9 repelling beads joined by 12 springs

Classical beads a to i move in a plane. Each of the springs ab, bc, bd, bg, cd, ch, de, ef, eg, ei, fg, fh has the energy r²/2, and each of the 36 pairs of beads adds −ln r, r being their distance. Springs can cross. Enclose the lowest energy E₀.

Bounds are rounded outwards (lower ones down, upper ones up), the best c down, and energies in other dimensions up. Unless stated otherwise, gaps come from the printed bounds.

For any w > 0, −ln r ≥ m(w) − wr²/2 with m = (1 + ln w)/2, and equality at w = 1/r². Giving each pair a weight w leaves Σ m(w) plus a quadratic form in the positions, with the matrix Ω = L − L(w), where L is the springs' graph Laplacian and L(w) that of the weights. So Ω ⪰ 0 proves E₀ ≥ Σ m(w).

Equal weights. The degrees are 1, 4, 3, 3, 4, 3, 3, 2, 1, and det(λ − L) = λ(λ⁴ − 11λ³ + 40λ² − 54λ + 21)(λ⁴ − 13λ³ + 56λ² − 90λ + 45). Its lowest nonzero root, 0.64716, must cover the eigenvalue 9w of L(w), so w = 0.0719 (rounded down) and E₀ ≥ −29.39.

Paths. There are 12, 17, 6, 1 pairs at graph distances D = 1, 2, 3, 4. Try w = c/D². By Cauchy–Schwarz a pair's r² is at most D times the sum of r² along a shortest path, so it loads each spring there by c/D, shared equally among such paths. The loads, divided by c, are
bg de: 1 + 4/2 + 2/3 + (1/2)/4 = 3.7917
ab ei: 1 + 3/2 + 3/3 + 1/4 = 3.75
bc ch ef fh: 1 + 3/2 + 1/3 = 2.8333
bd eg: 1 + 2/2 + 1/3 + (1/2)/4 = 2.4583
cd fg: 1 + 2/2 + 1/3 = 2.3333
Loads up to 1 keep Ω ⪰ 0, so c ≈ 0.2637. The unrounded c gives m ≈ −0.1664, −0.8596, −1.2650, −1.5527 and E₀ ≥ −25.76. Testing Ω directly allows c = 0.3385, for −21.26.

Free weights. E is convex in the Gram matrix of the beads, so its minimum in 8 dimensions is easy to find, and its unrounded distances give the best w, here rounded down.
pairs | D | r | w | m | r in 2D
ab ei | 1 | 2.027 | 0.243 | −0.2073 | 2.02
bc ef | 1 | 1.546 | 0.418 | 0.0639 | 1.51
bd eg | 1 | 1.364 | 0.537 | 0.1891 | 1.13
bg de | 1 | 2.129 | 0.22 | −0.2571 | 2.29
cd fg | 1 | 1.453 | 0.473 | 0.1257 | 1.45
ch fh | 1 | 1.730 | 0.333 | −0.0498 | 1.74
ac fi | 2 | 3.251 | 0.0946 | −0.6790 | 3.22
ad gi | 2 | 3.277 | 0.0931 | −0.6870 | 3.12
ag di | 2 | 4.016 | 0.0619 | −0.8911 | 4.24
be | 2 | 3.175 | 0.0992 | −0.6553 | 3.39
bf ce | 2 | 3.118 | 0.102 | −0.6414 | 3.31
bh eh | 2 | 3.045 | 0.107 | −0.6175 | 3.14
cf | 2 | 2.502 | 0.159 | −0.4194 | 2.55
cg df | 2 | 2.320 | 0.185 | −0.3437 | 2.25
dg | 2 | 1.612 | 0.384 | 0.0214 | 1.17
dh gh | 2 | 2.563 | 0.152 | −0.4419 | 2.52
ae bi | 3 | 5.089 | 0.0386 | −1.1273 | 5.30
af ci | 3 | 5.113 | 0.0382 | −1.1325 | 5.33
ah hi | 3 | 4.854 | 0.0424 | −1.0803 | 4.96
ai | 4 | 6.867 | 0.0212 | −1.4269 | 7.07
Ω has the diagonal 0.367, 2.235, 1.197, 0.894, 2.235, 1.197, 0.894, 0.731, 0.367, and exact elimination finds only the positive pivots 0.367, 0.674, 0.951, 0.236, 0.753, 0.09, 0.004, 0.001. So E₀ ≥ −18.04. Weights of 14 digits (<0.01 s) give −18.00, and with the best of 150 descents in 2D,
−18.00 ≤ E₀ ≤ −17.78.

Relative to the spring energy, which the virial theorem fixes at 18, the gap is 65% with equal weights, 44% with paths, 19% with the best c and 1.2% with free weights. The relaxed optimum spans 3 dimensions (numerically), with Σx² = 31.6, 10.3, 1.43 along its principal axes. The trial has Σx² = 34.7, 10.7. Of the gap, from unrounded values, 3.8% is the quadratic form Ω, and the tangents lose 96.2%, led by the rows of dg (41.8%), bd (31.3%) and bg (5.1%). The best energies found in 1D (−13.79) and in 3D (−17.99) obey the same bound.